Four estimates tested against bounds for atoms coupled to cavities on an open chain of four sites

The bonds ⟨ij⟩ are 1–2, 2–3, 3–4. N bosonic excitations hop by −Σ t(bᵢ†bⱼ + bⱼ†bᵢ). On sites 1 and 4 a two-level atom holds at most one, at energy δ, and elsewhere a cavity holds any number, at energy 0. On which side of the lowest eigenvalue E₀ do the usual estimates from three moments of a state φ fall?
  (a) N = 2; t = 1; δ = −2; φ is built from a configuration of lowest energy
  (b) N = 2; t = 2 on 2–3 and 3 elsewhere; δ = 2; φ is built from a configuration of lowest energy
  (c) N = 2; t = 1; δ = −1; φ is built from a configuration of lowest energy

Bounds are rounded outwards (lower ones down, upper ones up), while estimates and Ritz values are rounded to the nearest. Percentages come from the rounded numbers as printed.

(a) Use the symmetric wavefunction ψ of the N positions, labelled by the sites' occupations. A hop from a site with n bosons then carries a factor n. No off-diagonal element is positive, so by Perron–Frobenius some ground state is nonnegative and has every symmetry. Up to the site permutation (1 4)(2 3), the amplitudes (with their weights) are ψ₁ on 1100 (4), ψ₂ on 1010 (4), ψ₃ on 1001 (2), ψ₄ on 0200 (2), ψ₅ on 0110 (2). The weight w counts the configurations that share an amplitude, times N!/Π nᵢ!. H is symmetric for the squared norm Σ wψ², and ⟨H⟩ = Σ wψ(Hψ)/Σ wψ². On the amplitudes, H acts as
  (Hψ)₁ = −2ψ₁ − ψ₂ − ψ₄
  (Hψ)₂ = −ψ₁ − 2ψ₂ − ψ₃ − ψ₅
  (Hψ)₃ = −2ψ₂ − 4ψ₃
  (Hψ)₄ = −2ψ₁ − 2ψ₅
  (Hψ)₅ = −2ψ₂ − 2ψ₄

φ = (0, 0, 1, 0, 0) has Hφ = (0, −1, −4, 0, 0) and H²φ = (1, 6, 18, 0, 2). Its means of H, H² and H³ are −8/2, 36/2, −168/2, so its energy is η = −4, with variance σ² = 2 and third central moment κ = 4. In the span of φ and Hφ, the Ritz values are η + y ± √(y² + σ²) with y = κ/(2σ²), here −3 ± √(1 + 2) ≈ −4.732, −1.268, and φ's squared overlap with the lower state is p = [1 + y/√(y² + σ²)]/2 ≈ 0.789.

For any positive ψ, the lowest level is a weighted average of the entry-by-entry ratios Hψ/ψ, as the overlap of ψ with that nonnegative ground state shows. So the least ratio is a lower bound (Barta), while ⟨H⟩ is an upper bound. ψ = (10, 21, 41, 9, 12) gives Hψ = (−50, −105, −206, −44, −60), with ratios of about −5, −5, −5.02, −4.89, −5. The least gives E₀ ≥ −206/41 ≥ −5.0244, and ⟨H⟩ = (−2000 − 8820 − 16892 − 792 − 1440)/(400 + 1764 + 3362 + 162 + 288) = −3743/747 ≤ −5.0107.

Hence −5.0244 ≤ E₀ ≤ −5.0107, a gap of 1.4% of the trial energy's depth below the best unsymmetrized configuration (at −4). Numerically (uncertified) E₀ ≈ −5.0110, so the lower bound has 98% of the slack.

Set against that enclosure, the estimates from φ (with the Ritz values and p unrounded) are
  Weinstein, η − σ: −5.414, below E₀
  Temple, η − σ²/(β − η) with the upper Ritz value for β: −4.732, above E₀
  Davidson, which multiplies the lower Ritz value's gain on η by 2 − p: −4.887, above E₀
  connected moments, η − σ⁴/κ: −5.000, above E₀
Temple's formula has returned the lower Ritz value, an upper bound: it needs a β that is at most the second level.

(b) Now
  (Hψ)₁ = 2ψ₁ − 2ψ₂ − 3ψ₄
  (Hψ)₂ = −2ψ₁ + 2ψ₂ − 3ψ₃ − 3ψ₅
  (Hψ)₃ = −6ψ₂ + 4ψ₃
  (Hψ)₄ = −6ψ₁ − 4ψ₅
  (Hψ)₅ = −6ψ₂ − 4ψ₄

φ = (0, 0, 0, 1, 0) has Hφ = (−3, 0, 0, 0, −4) and H²φ = (−6, 18, 0, 34, 0). Its means of H, H² and H³ are 0/2, 68/2, 72/2, so η = 0, with σ² = 34 and κ = 36. The Ritz values are 9/17 ± √(81/289 + 34) ≈ −5.326, 6.384, and p ≈ 0.545.

ψ = (22, 27, 15, 48, 51) gives Hψ = (−154, −188, −102, −336, −354), with ratios of about −7, −6.96, −6.8, −7, −6.94. The least gives E₀ ≥ −7, and ⟨H⟩ = (−13552 − 20304 − 3060 − 32256 − 36108)/(1936 + 2916 + 450 + 4608 + 5202) ≤ −6.9666.

Hence −7 ≤ E₀ ≤ −6.9666, a gap of 0.48% of the trial energy's depth below the best unsymmetrized configuration (at 0). Numerically E₀ ≈ −6.9669, so the lower bound has over 99% of the slack.

Set against that enclosure, the estimates from φ (with the Ritz values and p unrounded) are
  Weinstein: −5.831, above E₀
  Temple: −5.326, above E₀
  Davidson: −7.748, below E₀
  connected moments: −32.111, below E₀
Weinstein's interval η ± σ always holds some level, but here not the lowest.

(c) Now
  (Hψ)₁ = −ψ₁ − ψ₂ − ψ₄
  (Hψ)₂ = −ψ₁ − ψ₂ − ψ₃ − ψ₅
  (Hψ)₃ = −2ψ₂ − 2ψ₃
  (Hψ)₄ = −2ψ₁ − 2ψ₅
  (Hψ)₅ = −2ψ₂ − 2ψ₄

φ = (0, 0, 1, 0, 0) has Hφ = (0, −1, −2, 0, 0) and H²φ = (1, 3, 6, 0, 2). Its means of H, H² and H³ are −4/2, 12/2, −36/2, so η = −2, with σ² = 2 and κ = 2. The Ritz values are −3/2 ± √(1/4 + 2) ≈ −3.000, 0.000, and p ≈ 0.667.

ψ = (29, 43, 48, 38, 43) gives Hψ = (−110, −163, −182, −144, −162), with ratios of about −3.79, −3.79, −3.79, −3.79, −3.77. The least gives E₀ ≥ −110/29 ≥ −3.7932, and ⟨H⟩ = (−12760 − 28036 − 17472 − 10944 − 13932)/(3364 + 7396 + 4608 + 2888 + 3698) ≤ −3.7871.

Hence −3.7932 ≤ E₀ ≤ −3.7871, a gap of 0.34% of the trial energy's depth below the best unsymmetrized configuration (at −2). Numerically E₀ ≈ −3.78722, so the lower bound has 98% of the slack.

Set against that enclosure, the estimates from φ (with the Ritz values and p unrounded) are
  Weinstein: −3.414, above E₀
  Temple: −3.000, above E₀
  Davidson: −3.333, above E₀
  connected moments: −4.000, below E₀